Is there a gap in a qutrit chain with the moves 01 ↔ 10 and 11 ↔ 20?

Each site of an infinite chain has the states |0⟩, |1⟩, |2⟩, and H = Σhᵢ, where hᵢ acts on 2 consecutive sites as P₁ + P₂ + P₃, with orthogonal projectors on
P₁: 2|01⟩ − |10⟩
P₂: 2|11⟩ − |20⟩
P₃: the span of |02⟩, |12⟩
Bound Δ, the infimum of the positive spectrum over all finite defects and domain walls between zero-energy states.

All bounds are rounded outwards (lower ones down, upper ones up). The percentage width comes from the printed bounds, as does the percentage after “at least”, which is rounded down.

The moves conserve the count N(1) + 2N(2). Up to period 3, the repeating patterns on which no term acts are 0 and 2.

Upper bounds. H maps a finite defect in such patterns only to other shapes and positions of it, and any positive level among these is at least Δ (z is the Bloch phase per step, tried at ±1). A search of hundreds of defects for low levels gave these examples:
- …000 211 222… and …000 220 222… form a closed class, which stays in place. On it 5H = [[14,−2], [−2,11]]. Here the lowest level is 2.
- …000 222… cannot move. On it H = 1.
- …000 1 000… only hops, in steps of 1. On it 5H = 5 − 2z − 2z⁻¹. At z = 1 this is 1/5.
- …222 000… reaches more than 1000 shapes. Keeping 3, 10, 40, 200, 1000 of them, always adding the narrowest neighbour (widths up to 3, 4, 5, 7, 8), and minimizing ⟨H²⟩/⟨H⟩, which ignores zero modes, gives Δ ≤ 0.365, 0.125, 0.0398, 0.00693, 0.00519.

On 3 sites, h₁+h₂ splits the strings on which it acts into connected classes:
001 010 100: [[4,−2,0], [−2,5,−2], [0,−2,1]]/5, eigenvalues 0, 3/5, 7/5
002 (and 5 more with this spectrum): 1
011 020 101 110 200: [[8,−2,−2,0,0], [−2,6,0,0,0], [−2,0,5,−2,0], [0,0,−2,5,−2], [0,0,0,−2,1]]/5, characteristic polynomial (x − 1)(625x⁴ − 2500x³ + 3025x² − 1050x + 4), eigenvalues 0.00385, 0.591, 1, 1.41, …
012 102 (and 1 more with this spectrum): [[9,−2], [−2,6]]/5, eigenvalues 1, 2
111 120 201 210: [[8,−2,−2,0], [−2,6,0,0], [−2,0,5,−2], [0,0,−2,1]]/5, characteristic polynomial 125x⁴ − 500x³ + 625x² − 250x + 4, eigenvalues 0.0167, 0.818, 1.18, 1.98
211 220: [[4,−2], [−2,1]]/5, eigenvalues 0, 1

Lower bounds. Let εₘ be the least nonzero level of m consecutive terms with open ends. Terms more than 1 apart commute, so their products are ≥ 0, and ‖h‖ ≤ 1. Squaring the block and adding its translates, as Knabe did, then gives Δ ≥ (mεₘ − 1)/(m − 1), which no length below makes positive. More flexibly, a semidefinite program makes Σᵢⱼhᵢhⱼ/(m − |i − j|) − γΣhᵢ/m + Y⊗1 − 1⊗Y ≥ 0 on the block, where Y acts on the excited states of m − 1 terms, within each class of strings that they connect. Over all translates Y cancels and only distant products are missing, so H² ≥ γH and Δ ≥ γ.
m | largest matrix | εₘ ≥ | in the class of | unknowns in Y | γ | seconds
2 | 5 | 0.00385 | 011 | 4 | fails (≈ −0.88) | 0.03
3 | 12 | 0.00409 | 0011 | 41 | fails (≈ −0.022) | 0.06
4 | 30 | 0.00410 | 00011 | 249 | 0.00250 | 0.4
5 | 76 | 0.00410 | 000011 | 1549 | 0.00436 | 2
6 | 196 | 0.00410 | 0000011 | – | not run | 0.2

What mattered at m = 5. Each version of that inequality is limited by a worst block state (uncertified), whose products at distance 0, 1, … add up to about the best γ, in units of its energy. With Y = 0 it has 46, 51, 3, <1, ≈0% of its energy on successive terms, whereas Y forces equal shares.
version | % of its energy in the leading parts of h | products by distance | γ
Y = 0 | P₁: 48, P₂: 43, P₃: 9 | 1.000, −1.276, 0.043, 0.002, 0.0001 | none
no products beyond distance 1 | P₁: 50, P₂: 44, P₃: 6 | 1.000, −1.115 | none
full | P₁: 53, P₂: 41, P₃: 6 | 1.0000, −1.0791, 0.0810, 0.0024, 0.0001 | 0.00436

So 0.00436 ≤ Δ ≤ 0.00519, a width of 16% of the upper bound. The level ε₆ ≤ 0.00411, with 45, 52, 3, <1, ≈0, ≈0% of its energy on successive terms, lies at least 5.7% below Δ: the ends put it inside the bulk gap.